Bounds on the spin states of two spin-3/2 ions joined by a ligand at 80°

The cluster has eight orbitals and 10 electrons, with model parameters in eV:
- ions A and B: orbitals d₁, d₂ and d₃ at ε = −18; U = 8, J = 1
- ligand L: orbitals x and y at ε = −6; U = 3, J = 0.6
Each atom has Σ εᵢnᵢ + U Σ nᵢ↑nᵢ↓, plus Kanamori's (U − 5J/2)nᵢnⱼ − 2J Sᵢ·Sⱼ + J(c†ᵢ↑c†ᵢ↓cⱼ↓cⱼ↑ + h.c.) for each pair of its orbitals. The hopping −t Σσ (c†ᵢσ cⱼσ + h.c.) has t = 0.77 for A(d₁)–L(x); t = −0.77 for B(d₁)–L(x); t = 0.92 for A(d₁)–L(y) and B(d₁)–L(y); t = −0.1 for A(d₁)–B(d₁).

E(S) is this finite model's lowest energy with total spin S, measured from −90 eV, the rounded minimum without hopping. Which spin is lowest, and how much of the Hilbert space does a proof need?

Bounds are rounded outwards (lower ones down, upper ones up, after a tiny safety margin that can shift even round values). Differences and percentages come from the printed numbers.

Write n(s) for an atom with n electrons and spin s. The atomic multiplets used below are
- A and B: 2(1) at −31; 2(0) at −29; 3(3/2) at −39; 3(1/2) at −36; 4(1) at −37; 4(0) at −35
- L: 2(1) at −10.8; 2(0) at −9.6 and −8.4; 3(1/2) at −12; 4(0) at −12

Sort the states of spin S into classes by the multiplet on each atom, merging classes that differ by a symmetry of the bond pattern. If a state's parts have lengths xₖ, then ⟨H⟩ ≥ Σ fₖxₖ² − 2Σ τₖₗxₖxₗ, where fₖ is class k's atomic energy and τₖₗ, for l < k, is the norm of the hopping between two classes. So this comparison matrix's lowest eigenvalue bounds E(S) from below. H also conserves the parity of the electron count in each of {A(d₁), L(x), L(y), B(d₁)}, A(d₂), A(d₃), B(d₂) and B(d₃), so each parity sector can have its own matrix, and E(S) is at least the least of their bounds. Numerically a lowest state lies in (even, odd, odd, odd, odd) for S = 0 and 3. There the matrix has 13 classes for S = 0 and three classes for S = 3. Hopping within a class lowers f by the amount shown.

class | A L B | f | τ to earlier rows, S = 0 | τ to earlier rows, S = 3 | x² at the bound, S = 0 | true weight
1 | 3(3/2) 4(0) 3(3/2) | 0 | – | – | 0.615 | 0.696
2 | 4(1) 3(1/2) 3(3/2) | 2 | 1.70 to 1, 0.0333 within | 1.70 to 1, 0.100 within | 0.333 | 0.285
3 | 4(1) 3(1/2) 3(1/2) | 5 | 0.0943 to 2, 0.0333 within | no such state | 0.008 | 0.0004
4 | 4(1) 2(1) 4(1) | 5.2 | 0.980 to 2, 1.39 to 3 | 1.70 to 2 | 0.011 | 0.007
5 | 3(1/2) 4(0) 3(1/2) | 6 | 1.70 to 3 | no such state | 0.0006 | <10⁻⁵
6 | 4(1) 2(0) 4(1) | 6.4 | 1.39 to 2, 0.980 to 3 | no such state | 0.014 | 0.010
7 | 4(0) 3(1/2) 3(1/2) | 7 | 0.100 to 3, 1.70 to 5, 0.100 within | no such state | 0.00008 | <10⁻⁵
8 | 4(1) 2(1) 4(0) | 7.2 | 1.20 to 3, 1.20 to 7 | no such state | 0.0002 | <10⁻⁵
9 | 4(1) 2(0) 4(1) | 7.6 | 1.39 to 2, 0.980 to 3 | no such state | 0.010 | 0.0004
10 | 4(1) 4(0) 2(1) | 10 | 0.163 to 1, 1.39 to 2, 0.980 to 3, 0.115 to 5 | no such state | 0.008 | 0.0008
11 | 4(0) 2(0) 4(0) | 10.4 | 1.70 to 7 | no such state | <10⁻⁵ | <10⁻⁵
12 | 4(0) 2(0) 4(0) | 11.6 | 1.70 to 7 | no such state | <10⁻⁵ | <10⁻⁵
13 | 4(0) 4(0) 2(0) | 14 | 0.200 to 5, 1.70 to 7 | no such state | <10⁻⁵ | <10⁻⁵

With their entries unrounded, the matrices' lowest eigenvalues are at least −1.26826 and −1.12169. Next, keep all states below a cut in f. Alone they give an upper bound. Keeping their coupling to the rest, whose own block is replaced by floors from its comparison matrix, gives a lower bound. For S = 0 the cuts keep 1, 13, 82, 390 and 754 of 1176 states. The last row is a verified diagonalization, and the others took 24 s in all.

method | E(0) | E(1) | E(2) | E(3)
classes by charge alone | ≥ −2.14383 | ≥ −2.15711 | ≥ −1.77946 | ≥ −1.16205
classes by multiplet | ≥ −1.38198 | ≥ −2.04085 | ≥ −1.89575 | ≥ −1.16205
classes by multiplet and parity | ≥ −1.26826 | ≥ −1.56004 | ≥ −1.55351 | ≥ −1.12169
cut at 1 eV | [−1.269, 0.001] | [−1.561, 0.001] | [−1.554, 0.001] | [−1.122, 0.001]
cut at 3 eV | [−1.269, −0.970] | [−1.523, −0.970] | [−1.303, −0.968] | [−1.087, −0.965]
cut at 6 eV | [−1.158, −1.011] | [−1.147, −1.024] | [−1.08842, −1.05055] | [−1.08632, −1.08631]
cut at 10 eV | [−1.09052, −1.08218] | [−1.08982, −1.08287] | [−1.08842, −1.08425] | [−1.08632, −1.08631]
cut at 16 eV | [−1.09052, −1.09051] | [−1.08982, −1.08981] | [−1.08842, −1.08841] | [−1.08632, −1.08631]
all states | [−1.090519, −1.090518] | [−1.089817, −1.089816] | [−1.088416, −1.088415] | [−1.086319, −1.086318]

For S = 0 the multiplet bound in the sector shown misses the last row's upper end by 0.177742 eV, or 16% of |E(0)|, which measures the gain from hopping. Making the true state's couplings between classes all negative changes nothing, so the slack comes from its parts not attaining the norms and floors. Finer classes needn't help: for S = 2, splitting the charge classes by multiplet lowers the bound. The ground state is a singlet, and the triplet is 0.701 to 0.703 meV higher. Given its upper bound, the rows down to the cut at 10 eV already exclude the other spins shown. Comparing the bounds by multiplet and parity with each other would wrongly favour S = 1. Successive intervals from S = 0 are in the ratio 1 : 2.00 : 2.99, where a Heisenberg coupling gives 1 : 2 : 3 and pure double exchange gives equal ones.

With every hopping scaled, the bound by multiplet and parity and a numerical eigenvector give these brackets.

factor | E(0) | E(1) | E(2) | E(3) | width/|E(0)|
0.25 | [−0.0897, −0.0877] | [−0.0919, −0.0877] | [−0.0923, −0.0875] | [−0.0887, −0.0874] | 2.3%
0.5 | [−0.349, −0.327] | [−0.377, −0.327] | [−0.381, −0.326] | [−0.3341, −0.3261] | 6.7%
1.5 | [−2.586, −2.050] | [−3.425, −2.048] | [−3.262, −2.045] | [−2.109, −2.039] | 26%
2 | [−4.180, −3.111] | [−6.516, −3.106] | [−5.203, −3.097] | [−3.187, −3.083] | 34%